The best order of 6 unequal parallel dipoles in a linear harmonic trap

6 classical particles move on the x axis: 1 of kind A (moment q = 1, trap energy 2x²), 2 of kind B (moment q = 2, trap energy x²), 2 of kind C (moment q = 2, trap energy 1.5x²) and 1 of kind D (moment q = 3, trap energy 2x²). A pair at distance r adds qq′/r³. Find the order in the ground state, and enclose its energy E₀.

Bounds, including the cost of other orders, are rounded outwards (lower ones down, upper ones up), and the closest rival's energy down and its slack up. Percentages come from the printed bounds.

Clusters first. Write each trap energy as kx²/2. The k total 18, so Lagrange's identity bounds the trap energy below by Σ_pairs kk′r²/36, and each pair can be minimized alone.
pair | number | energy | best r | minimum
AB | 2 | (2/9)r² + 2/r³ | 1.683 | 1.0490
AC | 2 | (1/3)r² + 2/r³ | 1.552 | 1.3379
AD | 1 | (4/9)r² + 3/r³ | 1.589 | 1.8699
BB | 1 | (1/9)r² + 4/r³ | 2.221 | 0.9132
BC | 4 | (1/6)r² + 4/r³ | 2.048 | 1.1647
BD | 2 | (2/9)r² + 6/r³ | 2.096 | 1.6279
CC | 1 | (1/4)r² + 4/r³ | 1.888 | 1.4855
CD | 2 | (1/3)r² + 6/r³ | 1.933 | 2.0762
So E₀ ≥ 21.10. The sum of a triple's three such pair energies has the minimum (certified as below) BAB 3.333 (×1), BAC 4.030 (×4), BAD 5.143 (×2), CAC 4.860 (×1), CAD 6.164 (×2), BCB 3.968 (×2), BDB 5.016 (×1), BCC 4.837 (×2), BDC 6.065 (×4), CDC 7.314 (×1). Each pair lies in 4 triples, and dividing the total by 4 gives E₀ ≥ 25.28. The 15 clusters of 4, divided by 6, give 30.49. The 6 clusters of 5, divided by 4, give 34.77.

In a fixed order each pair energy is convex in x′ − x, so it lies above its tangent at trial positions, a constant force 3qq′/r⁴. The particles then decouple. With G the net force on one from the others, minimizing kx²/2 − Gx gives E ≥ E_trial − Σ (kx − G)²/(2k) for that whole order. Take BCADCB at −2.733, −1.487, −0.553, 0.419, 1.596, 2.837. For each later particle, a row gives the distance, the pair energy and the force on that particle.
B₁ | 1.246, 2.067787, 4.979 | 2.18, 0.193046, 0.266 | 3.152, 0.191599, 0.182 | 4.329, 0.049306, 0.034 | 5.57, 0.023147, 0.012
C₂ | 0.934, 2.454649, 7.884 | 1.906, 0.866528, 1.364 | 3.083, 0.136502, 0.133 | 4.324, 0.049477, 0.034
A₃ | 0.972, 3.266799, 10.083 | 2.149, 0.201521, 0.281 | 3.39, 0.051337, 0.045
D₄ | 1.177, 3.67978, 9.379 | 2.418, 0.424407, 0.527
C₅ | 1.241, 2.092882, 5.059
particle | G | kx | slack
B₁ | −5.473 | −5.466 | 1.2×10⁻⁵
C₂ | −4.436 | −4.461 | 0.00010
A₃ | −2.259 | −2.212 | 0.00028
D₄ | 1.723 | 1.676 | 0.00028
C₅ | 4.768 | 4.788 | 6.7×10⁻⁵
B₆ | 5.677 | 5.674 | 2.3×10⁻⁶
The rows' pair energies sum to 2.524885 + 3.507156 + 3.519657 + 4.104187 + 2.092882, and the trap adds 23.618176. The minimum for BCADCB is therefore in [39.36620, 39.36695].

trial for BCADCB | lower | upper | gap/E₀
equal spacing 1.1 from −2.75, matched to the equilibrium | 15 | 41 | 66%
equilibrium rounded to 0.1 | 37.8 | 39.5 | 4.3%
equilibrium rounded to 0.01 | 39.322 | 39.369 | 0.12%
equilibrium rounded to 0.001 | 39.36620 | 39.36695 | 0.0019%
Measured from the final upper bound, the cluster bounds leave 46%, 36%, 23% and 12%.

The closest rival, BCCADB, taken at −2.848, −1.611, −0.545, 0.338, 1.345, 2.716, has the unbalanced forces 0.015, −0.021, −0.032, 0.052, −0.018, 0.003, so it can't go below its energy less its slack, 39.4578 − 0.0007 = 39.4571. Certifying all 90 orders (up to reflection) at their equilibria, in interval arithmetic, took 0.2 s. The table has the lowest 14 and the highest two.
rank | order | spacings | E, at least
1 | BCADCB | 1.25, 0.93, 0.97, 1.18, 1.24 | 39.36692
2 | BCCADB | 1.24, 1.07, 0.88, 1.01, 1.37 | 39.4578
3 | BCACDB | 1.24, 0.93, 0.88, 1.15, 1.36 | 39.799
4 | BBDACC | 1.22, 1.20, 0.97, 0.91, 1.16 | 41.18
5 | BBCADC | 1.21, 1.09, 0.89, 0.99, 1.28 | 41.20
6 | BADCCB | 1.10, 0.99, 1.12, 1.06, 1.23 | 41.51
7 | BBADCC | 1.22, 0.95, 0.97, 1.15, 1.15 | 41.63
8 | BACDCB | 1.10, 0.89, 1.12, 1.17, 1.23 | 41.64
9 | BCDABC | 1.24, 1.17, 0.97, 0.92, 1.14 | 41.80
10 | BBCACD | 1.21, 1.08, 0.88, 0.89, 1.22 | 41.85
11 | BCADBC | 1.24, 0.93, 0.97, 1.16, 1.13 | 41.91
12 | BBACDC | 1.22, 0.95, 0.87, 1.13, 1.27 | 41.97
13 | BACCDB | 1.09, 0.89, 1.01, 1.14, 1.35 | 42.00
14 | BDACBC | 1.37, 1.00, 0.88, 1.05, 1.13 | 42.01
89 | ACBBDC | 0.90, 0.99, 0.98, 1.09, 1.23 | 53.22
90 | ACBBCD | 0.90, 0.99, 0.97, 0.99, 1.18 | 53.88
The first equilibrium's energy is at most 39.36693. So 39.36692 ≤ E₀ ≤ 39.36693, and the ground state is BCADCB. Any inequivalent order costs at least 0.090 more, about 0.23% of E₀.